Masses 1, 2, 2 and 4 with charges 2, 1, 2 and 3 in a 2D trap, at coupling 0.2

In the 2D continuum (ħ = 1), with no exchange symmetry imposed,
H = p₁²/2 + p₂²/4 + p₃²/4 + p₄²/8 + r₁² + r₂²/2 + r₃² + 3r₄²/2 + 0.4/r₁₂ + 0.8/r₁₃ + 1.2/r₁₄ + 0.4/r₂₃ + 0.6/r₂₄ + 1.2/r₃₄.
Bound the lowest energy E.

Final and intermediate bounds are rounded outwards (lower ones down, upper ones up), with their coefficients rounded in the safe direction. Gaps come from the printed bounds.

1. No repulsion. Dropping the positive repulsion leaves independent oscillators, so E ≥ (√2 + √2/2 + 1 + √3/2) ≥ 3.987.

2. Tangents. By convexity in r², g/r ≥ 3g/(2d) − gr²/(2d³):
d = 1.5: 0.4/r₁₂ ≥ 0.4 − 0.119r₁₂²/2
d = 1.4: 0.8/r₁₃ ≥ 0.8571 − 0.292r₁₃²/2
d = 1.3: 1.2/r₁₄ ≥ 1.3846 − 0.547r₁₄²/2
d = 1.4: 0.4/r₂₃ ≥ 0.4285 − 0.146r₂₃²/2
d = 1.3: 0.6/r₂₄ ≥ 0.6923 − 0.274r₂₄²/2
d = 1.3: 1.2/r₃₄ ≥ 1.3846 − 0.547r₃₄²/2
The potential is then at least 5.1471 + Σ Kᵢⱼrᵢ·rⱼ/2, with K = [1.042, 0.119, 0.292, 0.547; 0.119, 0.461, 0.146, 0.274; 0.292, 0.146, 1.015, 0.547; 0.547, 0.274, 0.547, 1.632].

3. A sum of squares. For symmetric B and the mass matrix M, Σ ‖(∇ⱼ + (Br)ⱼ)ψ‖²/(2mⱼ) ≥ 0 says that the kinetic energy plus r·BM⁻¹Br/2 is at least Σ Bᵢᵢ/mᵢ. B = [0.99, 0.06, 0.15, 0.32; 0.06, 0.92, 0.1, 0.22; 0.15, 0.1, 1.37, 0.38; 0.32, 0.22, 0.38, 2.38] leaves
K − BM⁻¹B = [0.02325, 0.0069, 0.00735, 0.0047; 0.0069, 0.0171, 0.0016, 0.0037; 0.00735, 0.0016, 0.01295, 0.0016; 0.0047, 0.0037, 0.0016, 0.0171],
which is diagonally dominant, hence nonnegative. Dropping it, E ≥ 5.1471 + (0.99 + 0.92/2 + 1.37/2 + 2.38/4) ≥ 7.877.

4. A Gaussian trial state. In exp(−r·Cr/20), ⟨pᵢ²⟩ = Cᵢᵢ/10, and each Cartesian component has the covariance 5C⁻¹. A component of rᵢⱼ has the variance σ² = 5(C⁻¹ᵢᵢ + C⁻¹ⱼⱼ − 2C⁻¹ᵢⱼ), and ⟨1/rᵢⱼ⟩ = √(π/2)/σ. Take C = [9, 1, 2, 4; 1, 8, 1, 3; 2, 1, 11, 5; 4, 3, 5, 20], whose leading minors are 9, 71, 744, 11884, with C⁻¹ = [1471, −73, −149, −246; −73, 1579, −33, −214; −149, −33, 1235, −274; −246, −214, −274, 744]/11884.
Kinetic energy: 0.05(9 + 8/2 + 11/2 + 20/4) = 1.175
Trap: 5(2·1471 + 1579 + 2·1235 + 3·744)/11884 ≤ 3.8805
Repulsion: √(1188.4π)·(0.4/√3196 + 0.8/√3004 + 1.2/√2707 + 0.4/√2880 + 0.6/√2751 + 1.2/√2527) ≤ 5.3465
So E ≤ 1.175 + 3.8805 + 5.3465 = 10.402.

Result: 7.877 ≤ E ≤ 10.402. The gap is 39.4% of the trial energy's rise above step 1, 6.415.

Second case. With no exchange symmetry imposed,
H = p₁²/2 + p₂²/4 + p₃²/4 + p₄²/8 + r₁² + r₂²/2 + r₃² + 3r₄²/2 + 1/r₁₂ + 2/r₁₃ + 3/r₁₄ + 1/r₂₃ + 1.5/r₂₄ + 3/r₃₄.

1. No repulsion. Dropping the positive repulsion leaves independent oscillators, so E ≥ (√2 + √2/2 + 1 + √3/2) ≥ 3.98.

2. Tangents. By convexity in r², g/r ≥ 3g/(2d) − gr²/(2d³):
d = 1.8: 1/r₁₂ ≥ 0.833 − 0.172r₁₂²/2
d = 1.7: 2/r₁₃ ≥ 1.764 − 0.408r₁₃²/2
d = 1.7: 3/r₁₄ ≥ 2.647 − 0.611r₁₄²/2
d = 1.7: 1/r₂₃ ≥ 0.882 − 0.204r₂₃²/2
d = 1.6: 1.5/r₂₄ ≥ 1.406 − 0.367r₂₄²/2
d = 1.6: 3/r₃₄ ≥ 2.812 − 0.733r₃₄²/2
The potential is then at least 10.344 + Σ Kᵢⱼrᵢ·rⱼ/2, with K = [0.809, 0.172, 0.408, 0.611; 0.172, 0.257, 0.204, 0.367; 0.408, 0.204, 0.655, 0.733; 0.611, 0.367, 0.733, 1.289].

3. A sum of squares. B = [0.85, 0.1, 0.25, 0.39; 0.1, 0.63, 0.15, 0.36; 0.25, 0.15, 0.97, 0.64; 0.39, 0.36, 0.64, 1.86] leaves
K − BM⁻¹B = [0.012225, 0.00165, 0.00435, 0.00015; 0.00165, 0.0049, 0.0014, −0.0008; 0.00435, 0.0014, 0.0084, 0.0005; 0.00015, −0.0008, 0.0005, 0.0024],
which is diagonally dominant, hence nonnegative. Dropping it, E ≥ 10.344 + (0.85 + 0.63/2 + 0.97/2 + 1.86/4) ≥ 12.45.

4. A Gaussian trial state. Take C = [7, 1, 3, 5; 1, 5, 2, 3; 3, 2, 9, 6; 5, 3, 6, 16], whose leading minors are 7, 34, 245, 2451, with C⁻¹ = [467, 9, −79, −118; 9, 567, −75, −81; −79, −75, 386, −106; −118, −81, −106, 245]/2451.
Kinetic energy: 0.05(7 + 5/2 + 9/2 + 16/4) = 0.9
Trap: 5(2·467 + 567 + 2·386 + 3·245)/2451 ≤ 6.137
Repulsion: √(245.1π)·(1/√1016 + 2/√1011 + 3/√948 + 1/√1103 + 1.5/√974 + 3/√843) ≤ 10.357
So E ≤ 0.9 + 6.137 + 10.357 ≤ 17.40.

Result: 12.45 ≤ E ≤ 17.40. The gap is 36.9% of the trial energy's rise above step 1, 13.42.

Third case. With no exchange symmetry imposed,
H = p₁²/2 + p₂²/4 + p₃²/4 + p₄²/8 + r₁² + r₂²/2 + r₃² + 3r₄²/2 + 2/r₁₂ + 4/r₁₃ + 6/r₁₄ + 2/r₂₃ + 3/r₂₄ + 6/r₃₄.

1. No repulsion. As in the last case.

2. Tangents. By convexity in r², g/r ≥ 3g/(2d) − gr²/(2d³):
d = 2.1: 2/r₁₂ ≥ 1.428 − 0.216r₁₂²/2
d = 2: 4/r₁₃ ≥ 3 − 0.5r₁₃²/2
d = 2.03: 6/r₁₄ ≥ 4.433 − 0.718r₁₄²/2
d = 2.1: 2/r₂₃ ≥ 1.428 − 0.216r₂₃²/2
d = 2: 3/r₂₄ ≥ 2.25 − 0.375r₂₄²/2
d = 2.01: 6/r₃₄ ≥ 4.477 − 0.739r₃₄²/2
The potential is then at least 17.016 + Σ Kᵢⱼrᵢ·rⱼ/2, with K = [0.566, 0.216, 0.5, 0.718; 0.216, 0.193, 0.216, 0.375; 0.5, 0.216, 0.545, 0.739; 0.718, 0.375, 0.739, 1.168].

3. A sum of squares. B = [0.62, 0.15, 0.41, 0.56; 0.15, 0.47, 0.15, 0.4; 0.41, 0.15, 0.7, 0.67; 0.56, 0.4, 0.67, 1.47] leaves
K − BM⁻¹B = [0.0079, 0.001, −0.00275, −0.00235; 0.001, 0.0088, −0.00025, −0.00025; −0.00275, −0.00025, 0.008425, −0.001325; −0.00235, −0.00025, −0.001325, 0.009725],
which is diagonally dominant, hence nonnegative. Dropping it, E ≥ 17.016 + (0.62 + 0.47/2 + 0.7/2 + 1.47/4) ≥ 18.58.

4. A Gaussian trial state. Take C = [6, 2, 3, 6; 2, 4, 1, 3; 3, 1, 8, 7; 6, 3, 7, 14], whose leading minors are 6, 20, 130, 681, with C⁻¹ = [208, −45, −5, −77; −45, 216, 24, −39; −5, 24, 154, −80; −77, −39, −80, 130]/681.
Kinetic energy: 0.05(6 + 4/2 + 8/2 + 14/4) = 0.775
Trap: 5(2·208 + 216 + 2·154 + 3·130)/681 ≤ 9.766
Repulsion: √(68.1π)·(2/√514 + 4/√372 + 6/√492 + 2/√322 + 3/√424 + 6/√444) ≤ 16.207
So E ≤ 0.775 + 9.766 + 16.207 ≤ 26.75.

Result: 18.58 ≤ E ≤ 26.75. The gap is 35.9% of the trial energy's rise above step 1, 22.77.